Ground-state bootstrap of a soft mode with two components

On the whole of ℝ², with ħ = 1, H = ½(p_x² + p_y²) + V and
  V = 3(x² + y²) − 0.5(x² + y²)² − 2x²y² + 0.5(x² + y²)³ − 0.5(x + y).
Bound the ground energy E₀ on both sides.

Bounds, including derived ones, are rounded outwards (lower ones down, upper ones up). Widths, growth factors and percentages come from the printed numbers, and keep two significant digits.

Expanded, V = 0.5x⁶ + 1.5x⁴y² + 1.5x²y⁴ + 0.5y⁶ − 0.5x⁴ − 3x²y² − 0.5y⁴ + 3x² + 3y² − 0.5x − 0.5y. The ground state is invariant under (x, y) → (y, x). The partial derivatives of V are
  V_x = 3x⁵ + 6x³y² + 3xy⁴ − 2x³ − 6xy² + 6x − 0.5
  V_y = 3x⁴y + 6x²y³ + 3y⁵ − 6x²y − 2y³ + 6y − 0.5
Stationarity, ⟨[H, O]⟩ = 0, gives
  O = xp_x: ⟨p_x²⟩ = 3⟨x⁶⟩ + 6⟨x⁴y²⟩ + 3⟨x²y⁴⟩ − 2⟨x⁴⟩ − 6⟨x²y²⟩ + 6⟨x²⟩ − 0.5⟨x⟩
  O = p_x: 3⟨x⁵⟩ + 6⟨x³y²⟩ + 3⟨xy⁴⟩ − 2⟨x³⟩ − 6⟨xy²⟩ + 6⟨x⟩ − 0.5 = 0
So E₀ = ⟨ε⟩, with ε = 2x⁶ + 6x⁴y² + 6x²y⁴ + 2y⁶ − 1.5x⁴ − 9x²y² − 1.5y⁴ + 6x² + 6y² − 0.75x − 0.75y.

Every state has ⟨O†O⟩ ≥ 0, and the ground state also has ⟨O†[H, O]⟩ ≥ 0, as O cannot lower its energy. For O = ∂_x + W, with a polynomial W, these are ⟨P⟩ ≥ 0 and ⟨N⟩ ≥ 0, where
  P = xV_x + W² − W_x, N = ½V_xx − 2WV_x + 0.5|∇W|², and likewise in the other variables.

From below:
  O = ∂_x − 0.21 + 2.3x − 0.01y + 0.01x² − 0.02xy − 0.01y² + 0.15x³ + 0.01x²y − 0.27xy² + 0.02y³: P₁ = 3.0225x⁶ + 0.003x⁵y + 5.9191x⁴y² + 0.0006x³y³ + 3.0733x²y⁴ − 0.0108xy⁵ + 0.0004y⁶ + 0.003x⁵ − 0.0058x⁴y − 0.0088x³y² + 0.011x²y³ + 0.0046xy⁴ − 0.0004y⁵ − 1.3099x⁴ + 0.0426x³y − 7.242x²y² + 0.0978xy³ − 0.0003y⁴ − 0.017x³ − 0.0964x²y + 0.0678xy² − 0.0082y³ + 10.8358x² − 0.0576xy + 0.2743y² − 1.486x + 0.0242y − 2.2559
  O = ∂_y − 0.21 − 0.01x + 2.3y − 0.01x² − 0.02xy + 0.01y² + 0.02x³ − 0.27x²y + 0.01xy² + 0.15y³: P₂ = 0.0004x⁶ − 0.0108x⁵y + 3.0733x⁴y² + 0.0006x³y³ + 5.9191x²y⁴ + 0.003xy⁵ + 3.0225y⁶ − 0.0004x⁵ + 0.0046x⁴y + 0.011x³y² − 0.0088x²y³ − 0.0058xy⁴ + 0.003y⁵ − 0.0003x⁴ + 0.0978x³y − 7.242x²y² + 0.0426xy³ − 1.3099y⁴ − 0.0082x³ + 0.0678x²y − 0.0964xy² − 0.017y³ + 0.2743x² − 0.0576xy + 10.8358y² + 0.0242x − 1.486y − 2.2559
  ε − 0.506P₁ − 0.506P₂ = 0.4704126x⁶ + 0.0039468x⁵y + 1.4498456x⁴y² − 0.0006072x³y³ + 1.4498456x²y⁴ + 0.0039468xy⁵ + 0.4704126y⁶ − 0.0013156x⁵ + 0.0006072x⁴y − 0.0011132x³y² − 0.0011132x²y³ + 0.0006072xy⁴ − 0.0013156y⁵ − 0.8370388x⁴ − 0.0710424x³y − 1.671096x²y² − 0.0710424xy³ − 0.8370388y⁴ + 0.0127512x³ + 0.0144716x²y + 0.0144716xy² + 0.0127512y³ + 0.3782894x² + 0.0582912xy + 0.3782894y² − 0.0103292x − 0.0103292y + 2.2829708
This is 2.28 plus a sum of squares, whose exact Gram matrix has size 9.
Hence E₀ ≥ 2.28.

From above:
  O = ∂_x + 2.9x: N₃ = −17.4x⁶ − 34.8x⁴y² − 17.4x²y⁴ + 19.1x⁴ + 43.8x²y² + 1.5y⁴ − 37.8x² − 3y² + 2.9x + 7.205
  O = ∂_y + 2.9y: N₄ = −17.4x⁴y² − 34.8x²y⁴ − 17.4y⁶ + 1.5x⁴ + 43.8x²y² + 19.1y⁴ − 3x² − 37.8y² + 2.9y + 7.205
  −ε − 0.194N₃ − 0.194N₄ − 0.035V_x − 0.035V_y = 1.3756x⁶ + 4.1268x⁴y² + 4.1268x²y⁴ + 1.3756y⁶ − 0.105x⁵ − 0.105x⁴y − 0.21x³y² − 0.21x²y³ − 0.105xy⁴ − 0.105y⁵ − 2.4964x⁴ − 7.9944x²y² − 2.4964y⁴ + 0.07x³ + 0.21x²y + 0.21xy² + 0.07y³ + 1.9152x² + 1.9152y² − 0.0226x − 0.0226y − 2.76054
This is −2.79 plus a sum of squares, whose exact Gram matrix has size 9.
Hence E₀ ≤ 2.79.

Give weight 1 to x and y and weight 3 to each momentum. Both conditions, for all O up to a total weight, and stationarity, for products of two such O, form a semidefinite program in the moments. Its least and greatest ⟨H⟩ bound E₀, and its duals are checked exactly. The width between the bounds is relative to the zero-point energy, E₀ − min V ≈ 2.39.

constraints | free moments | lower | upper | width | seconds
⟨V⟩ with position moments only | 15 | −0.0419 | none | — | 0.01
weight 3, without ⟨O†[H, O]⟩ ≥ 0 | 14 | 2.287 | none | — | 0.02
weight 3 (12 operators) | 19 | 2.287 | 2.66 | 0.16 | 0.04
weight 4 (21 operators) | 34 | 2.341 | 2.387 | 0.019 | 0.09
weight 5 (33 operators) | 52 | 2.35247 | 2.3546 | 8.9×10⁻⁴ | 0.2
weight 6 (51 operators) | 70 | 2.352708 | 2.352774 | 2.8×10⁻⁵ | 0.7
weight 7 (75 operators) | 97 | 2.35272222 | 2.35272254 | 1.3×10⁻⁷ | 3

Trial states give E₀ ≤ 2.35321 (Hartree product) and E₀ ≤ 2.35272226 (44 oscillator states a variable). The bootstrap's upper bound passes the first at weight 6.

With constraints left out at weight 5, each bound's distance from the opposite end of the best interval, [2.35272222, 2.35272226], grows by the factor in brackets:

restriction | lower | upper
momenta appear in no product | 2.3486 (×16) | 2.58 (×120)
no O above weight 3 mixes variables | 2.335 (×70) | 2.397 (×24)
⟨O†O⟩ only without momenta | 1.97 (×1500) | 2.54 (×100)
⟨O†[H, O]⟩ ≥ 0 only to weight 4, stationarity kept | 2.35211 (×2.4) | 2.366 (×7.1)
⟨O†O⟩ only to weight 4 | 2.342 (×43) | 2.385 (×17)

The same constraints bound other means. The further columns are uncertified.

mean of | certified at weight 5 | a loose optimum at weight 3, without ⟨O†[H, O]⟩ ≥ 0 | Hartree product state
x | [0.08027, 0.08079] | 0.089 | 0.080
x² | [0.20621, 0.20669] | 0.22 | 0.21
xy | [0.00623, 0.00668] | 0.0081 | 0.0065
x⁴ | [0.12061, 0.12126] | 0.14 | 0.12
p_x² | [1.2571, 1.2586] | 1.19 | 1.26

The variance of x is at least 0.199, so the dipole sum rule makes its polarizability at least 4 × 0.199² ≥ 0.158. A Gaussian with variances 0.2 and 0.2, centred at (0.08, 0.08), gives E₀ ≤ 2.3637, above the best upper bound by 0.46% of the zero-point energy. The harmonic approximation min V + ½Σω, with min V ≈ −0.0419 and ω ≈ 2.415, 2.450, gives 2.3906, which is provably too high.